Kambe's coupling scheme for a Heisenberg magnet on a graph of five sites and five bonds

Site i has spin sᵢ and spin vector Sᵢ (ħ = 1). Find the lowest eigenvalue E₀, and the fields h at which the magnetization jumps when −hΣᵢ Sᵢᶻ is added, for
  (a) H = −2S₁·S₂ + S₁·S₅ + S₂·S₅ + S₃·S₅ + S₄·S₅, with all spins 1
  (b) H = −2S₁·S₂ + S₁·S₅ + S₂·S₅ + S₃·S₅ + S₄·S₅, with spin 1/2 on sites 1 and 2; 3/2 on sites 3, 4 and 5
  (c) H = 2S₁·S₂ + S₁·S₅ + S₂·S₅ + S₃·S₅ + S₄·S₅, with all spins 1/2

(a) Let A = S₁ + S₂, B = S₃ + S₄, C = A + B, S = C + S₅. Then
  H = −2S₁·S₂ + C·S₅ = −A² − (1/2)C² + (1/2)S² + 3.
These squares commute, a group of spin p has the square p(p + 1), and only the triangle rule ties their spins. For each spin of each group, keep the least sum of the terms within it, with the spins of its two parts that reach it:
  For A, spin 0 gives 0; 1 gives −2; 2 gives −6
  For B, spin 0 gives 0; 1 gives 0; 2 gives 0
  For C, spin 0 from (2, 2) gives −6; 1 from (2, 1) gives −6 − 1 = −7; 2 from (2, 0) gives −6 − 3 = −9; 3 from (2, 1) gives −6 − 6 = −12; 4 from (2, 2) gives −6 − 10 = −16
  For S, spin 0 from (1, 1) gives −7; 1 from (2, 1) gives −9 + 1 = −8; 2 from (3, 1) gives −12 + 3 = −9; 3 from (4, 1) gives −16 + 6 = −10; 4 from (4, 1) gives −16 + 10 = −6; 5 from (4, 1) gives −16 + 15 = −1

So E₀ = −10 + 3 = −7, at total spin 3. Minimizing each square separately would give −13, 86% too low. The slopes of the lower convex hull of the last line are the fields: the magnetization jumps to 4 at h = 4 and to 5 at h = 5.

(b) With the same groups,
  H = −2S₁·S₂ + C·S₅ = −A² − (1/2)C² + (1/2)S² − 3/8.
The least partial sums are
  For A, spin 0 gives 0; 1 gives −2
  For B, spin 0 gives 0; 1 gives 0; 2 gives 0; 3 gives 0
  For C, spin 0 from (1, 1) gives −2; 1 from (1, 0) gives −2 − 1 = −3; 2 from (1, 1) gives −2 − 3 = −5; 3 from (1, 2) gives −2 − 6 = −8; 4 from (1, 3) gives −2 − 10 = −12
  For S, spin 1/2 from (2, 3/2) gives −5 + 3/8 = −37/8; 3/2 from (3, 3/2) gives −8 + 15/8 = −49/8; 5/2 from (4, 3/2) gives −12 + 35/8 = −61/8; 7/2 from (4, 3/2) gives −12 + 63/8 = −33/8; 9/2 from (4, 3/2) gives −12 + 99/8 = 3/8; 11/2 from (4, 3/2) gives −12 + 143/8 = 47/8

So E₀ = −61/8 − 3/8 = −8, at total spin 5/2. Minimizing each square separately would give −12, 50% too low. The magnetization jumps to 7/2 at h = 7/2, to 9/2 at h = 9/2 and to 11/2 at h = 11/2.

(c) With the same groups,
  H = 2S₁·S₂ + C·S₅ = A² − (1/2)C² + (1/2)S² − 15/8.
The least partial sums are
  For A, spin 0 gives 0; 1 gives 2
  For B, spin 0 gives 0; 1 gives 0
  For C, spin 0 from (0, 0) gives 0; 1 from (0, 1) gives −1; 2 from (1, 1) gives 2 − 3 = −1
  For S, spin 1/2 from (1, 1/2) gives −1 + 3/8 = −5/8; 3/2 from (1, 1/2) gives −1 + 15/8 = 7/8; 5/2 from (2, 1/2) gives −1 + 35/8 = 27/8

So E₀ = −5/8 − 15/8 = −5/2, at total spin 1/2. Minimizing each square separately would give −9/2, 80% too low. The magnetization jumps to 3/2 at h = 3/2 and to 5/2 at h = 5/2.